Density-matrix bounds for disulfur monoxide (SSO) as O–S1–S2 bends, (8e, 7o)

The model geometry is Cs, with these bond lengths in Å: S1–O 1.47; S1–S2 1.90. Angle: S2–S1–O 118°. From there the angle O–S1–S2 is set to θ = 90°, 105°, 120°, 135°, 150° and 165°. At each point H is the Coulomb Hamiltonian of 8 electrons in the 7 natural orbitals of a ¹A′ CASSCF/cc-pVDZ solution, with 16 inner orbitals (14 a′, 2 a″) kept full. This finite model is defined by its integrals in double precision, and its lower bounds say nothing about the continuum.

Orbitals at 120° (Cs labels; main atomic weights):
1 (a″): π(S1–O, S1–S2); S1 3p 56%, S2 3p 31%
2 (a′): σ(S1–O, S1–S2); S1 3p 45%, S2 3p 25%
3 (a′): σ(S1–O, S1–S2); O 2p 45%, S2 3p 28%
4 (a″): nonbonding π; O 2p 59%, S2 3p 38%
5 (a″): π*(S1–O, S1–S2); S1 3p 42%, S2 3p 29%
6 (a′): σ*(S1–O, S1–S2); S1 3p 30%, S2 3p 25%, O 2p 17%
7 (a′): σ*(S1–O, S1–S2); S1 3p 42%, S2 3p 21%, non-valence 18%

E(θ) is H's lowest singlet eigenvalue, in millihartree (mEh) from −869.840 hartree. The correlation energy will mean its depth below the restricted Hartree–Fock solution of H that is reached from Φ, the closed-shell determinant of these orbitals with most weight in that state. How do the lower bounds hold up along this path, and do MP2 or coupled cluster fall below them?

Energy bounds are rounded outwards (lower ones down, upper ones up), and MP2, CCSD and CCSD(T) energies towards E. The bounds' gaps, and the percentages that follow, come from the printed numbers.

⟨H⟩ is linear in the one- and two-electron density matrices (the moments), so its minimum under conditions that every state obeys is a lower bound, here certified in interval arithmetic. The minimizing moments are called the optimum. With annihilators a, occupations n = a†a and their total N, ⟨B†B⟩ ≥ 0 for any linear combination B of monomials aa (D), a†a† (Q) or a†a (G). For aaa (T1) or a†aa (T2), the three-electron terms cancel in ⟨B†B + BB†⟩ ≥ 0. The moments are spin-invariant, and obey the sum rules ⟨X(N − 8)⟩ = ⟨XS_z⟩ = 0 for X = 1 or a†a.

Full CI gives the trial state Ψ (¹A′), which is numerically exact, so the gaps below are the lower bounds' own slack.
θ | natural occupations | weight of Φ | correlation energy | E ≤
90° | 1.97 1.97 1.97 1.86 0.16 0.04 0.03 | 0.89 | 112 | −61.909
105° | 1.98 1.97 1.97 1.89 0.14 0.03 0.03 | 0.91 | 107 | −101.449
120° | 1.98 1.98 1.96 1.90 0.12 0.04 0.02 | 0.91 | 106 | −108.018
135° | 1.98 1.97 1.96 1.91 0.11 0.06 0.01 | 0.91 | 108 | −93.148
150° | 1.97 1.97 1.94 1.91 0.11 0.07 0.01 | 0.90 | 114 | −60.778
165° | 1.97 1.97 1.93 1.91 0.12 0.09 0.01 | 0.89 | 122 | −12.601

Lower bounds, with each gap as a share of the correlation energy:
θ | DQ | DQG | DQG+T1 | DQG+T1+T2
90° | −367 (272%) | −69.95 (7.2%) | −65.11 (2.9%) | −62.548 (0.57%)
105° | −389 (269%) | −109.07 (7.1%) | −104.37 (2.7%) | −102.017 (0.53%)
120° | −385 (261%) | −115.69 (7.2%) | −111.46 (3.2%) | −108.599 (0.55%)
135° | −392 (277%) | −101.89 (8.1%) | −97.69 (4.2%) | −93.834 (0.64%)
150° | −423 (318%) | −71.05 (9.0%) | −66.51 (5.0%) | −61.652 (0.77%)
165° | −450 (359%) | −24.71 (9.9%) | −19.71 (5.8%) | −13.782 (0.97%)
mean seconds | 0.2 | 0.3 | 0.7 | 3.8

Next is the DQG optimum, uncertified. An eigenvalue is the least value of a condition's mean square over B with coefficients of norm 1 (– if above −10⁻⁵).
θ | DQG gap | largest difference from Ψ's occupations | T1 eigenvalue | T2 eigenvalue | gap closed by T1
90° | 8.041 | 0.011 | −0.0079 | −0.011 | 60%
105° | 7.621 | 0.011 | −0.0076 | −0.011 | 62%
120° | 7.672 | 0.012 | −0.0067 | −0.0088 | 55%
135° | 8.742 | 0.013 | −0.0064 | −0.0094 | 48%
150° | 10.272 | 0.018 | −0.0064 | −0.011 | 44%
165° | 12.109 | 0.023 | −0.0075 | −0.013 | 41%

At 120°, Ψ has the leading weights |2222000⟩ 0.913, |2220200⟩ 0.038, |2211110⟩ 0.014 (digits are occupations of that point's natural orbitals, in order). The DQG optimum violates T2, for example on orbitals 1 [π(S1–O, S1–S2)], 4 [nonbonding π] and 5 [π*(S1–O, S1–S2)]. Take B₁ = a†₄↓a₄↑a₁↑ and B₂ = a†₁↓a₅↑a₁↑ (braces are anticommutators).
rounded mean of | Ψ | DQG
{B₁†, B₁} = n₁↑n₄↑(1−n₄↓) + (1−n₁↑)(1−n₄↑)n₄↓ = n₄↓ + n₁↑n₄↑ − n₁↑n₄↓ − n₄↑n₄↓ | 0.0088 | 0.0065
{B₂†, B₂} = n₁↑(1−n₁↓)n₅↑ + (1−n₁↑)n₁↓(1−n₅↑) | 0.0014 | 0.0009
{B₁†, B₂} = −[n₁↑ + (1−n₁↑)]a†₁↓a†₄↑a₅↑a₄↓ = −a†₁↓a†₄↑a₅↑a₄↓ | −0.0024 | −0.0039
In the last column the cross term's size exceeds the Cauchy–Schwarz limit √(0.0065×0.0009) = 0.0024. For B = B₁ + 2B₂, ⟨B†B + BB†⟩ = 0.0065 + 4×0.0009 − 4×0.0039 = −0.0055, against 0.0048 in Ψ. Alone, this 2×2 block gives E ≥ −115.63, closing 0.8% of the gap.

That optimum also violates T1, for example on orbitals 1 [π(S1–O, S1–S2)], 4 [nonbonding π] and 5 [π*(S1–O, S1–S2)]. Take B₁ = a₄↓a₄↑a₁↑ and B₂ = a₅↓a₅↑a₁↑.
rounded mean of | Ψ | DQG
{B₁†, B₁} = n₁↑n₄↑n₄↓ + (1−n₁↑)(1−n₄↑)(1−n₄↓) = 1 − n₁↑ − n₄↑ − n₄↓ + n₁↑n₄↑ + n₁↑n₄↓ + n₄↑n₄↓ | 0.9309 | 0.9292
{B₂†, B₂} = n₁↑n₅↑n₅↓ + (1−n₁↑)(1−n₅↑)(1−n₅↓) | 0.0407 | 0.0406
{B₁†, B₂} = [n₁↑ + (1−n₁↑)]a†₄↑a†₄↓a₅↓a₅↑ = a†₄↑a†₄↓a₅↓a₅↑ | −0.1886 | −0.2000
In the last column the cross term's size exceeds the Cauchy–Schwarz limit √(0.9292×0.0406) = 0.1942. For B = B₁ + 5B₂, ⟨B†B + BB†⟩ = 0.9292 + 25×0.0406 − 10×0.2000 = −0.0558, against 0.0624 in Ψ. Alone, this 2×2 block gives E ≥ −115.66, closing 0.4% of the gap.

At 165°, where the DQG gap is largest in mEh, Ψ has the leading weights |2222000⟩ 0.890, |2211110⟩ 0.030, |2220200⟩ 0.026. The DQG optimum violates T1, for example on orbitals 2 [in-plane π(S1–O, S1–S2)], 6 [mixed] and 7 [partly outer]. For B = a₇↑a₆↑a₂↑, {B†, B} = n₂↑n₆↑n₇↑ + (1−n₂↑)(1−n₆↑)(1−n₇↑) = 1 − n₂↑ − n₆↑ − n₇↑ + n₂↑n₆↑ + n₂↑n₇↑ + n₆↑n₇↑ has the mean 0.001 in Ψ, but −0.003 in that optimum. Alone, this inequality gives E ≥ −24.21, closing 4.1% of the gap.

That optimum also violates T2, for example on orbitals 2 [in-plane π(S1–O, S1–S2)], 3 [σ(S1–O, S1–S2)], 4 [nonbonding π], 5 [π*(S1–O, S1–S2)] and 6 [mixed]. Take B₁ = a†₄↓a₅↑a₃↑, B₂ = a†₅↓a₆↑a₅↑ and B₃ = a†₂↓a₆↑a₂↑, with {B₁†, B₃} = 0.
rounded mean of | Ψ | DQG
{B₁†, B₁} = n₃↑(1−n₄↓)n₅↑ + (1−n₃↑)n₄↓(1−n₅↑) = n₄↓ − n₃↑n₄↓ + n₃↑n₅↑ − n₄↓n₅↑ | 0.0447 | 0.0591
{B₂†, B₂} = n₅↑(1−n₅↓)n₆↑ + (1−n₅↑)n₅↓(1−n₆↑) | 0.0171 | 0.0090
{B₃†, B₃} = n₂↑(1−n₂↓)n₆↑ + (1−n₂↑)n₂↓(1−n₆↑) | 0.0035 | 0.0016
{B₁†, B₂} = −[n₅↑ + (1−n₅↑)]a†₃↑a†₅↓a₆↑a₄↓ = −a†₃↑a†₅↓a₆↑a₄↓ | 0.0212 | 0.0241
{B₂†, B₃} = [n₆↑ + (1−n₆↑)]a†₂↓a†₅↑a₅↓a₂↑ = a†₂↓a†₅↑a₅↓a₂↑ | 0.0015 | 0.0039
For B = B₁ − 2B₂ + 2B₃, the last column gives ⟨B†B + BB†⟩ = 0.0591 + 4×0.0090 + 4×0.0016 − 4×0.0241 − 8×0.0039 = −0.0261, against 0.0303 in Ψ. Alone, this 3×3 block gives E ≥ −24.57, closing 1.2% of the gap.

MP2, CCSD (iterated from the CISD amplitudes) and CCSD(T) are floating-point values for the same H, on the restricted Hartree–Fock solution that Φ relaxes to.
θ | HOMO–LUMO gap (hartree) | MP2 | CCSD | CCSD(T)
90° | 0.41 | −40.1 | −56.7 | −60.52
105° | 0.44 | −82.3 | −97.3 | −100.30
120° | 0.46 | −90.0 | −103.9 | −106.93
135° | 0.47 | −75.3 | −88.3 | −91.97
150° | 0.47 | −42.4 | −54.6 | −59.42
165° | 0.47 | 6.7 | −4.8 | −11.00
All the values shown lie above the upper bounds, and so above E.

One point's lower bound and another's upper bound enclose E(165°) − E(120°), which the trial energies put at 95.417.
conditions | at least | at most | width over that
DQG | −24.71 − (−108.018) = 83.308 | −12.601 − (−115.69) = 103.089 | 21%
DQG+T1 | −19.71 − (−108.018) = 88.308 | −12.601 − (−111.46) = 98.859 | 11%
DQG+T1+T2 | −13.782 − (−108.018) = 94.236 | −12.601 − (−108.599) = 95.998 | 1.8%
DQG+T1 proves that 120° is the lowest of these points in this orbital space, whereas DQG cannot rule out 105°.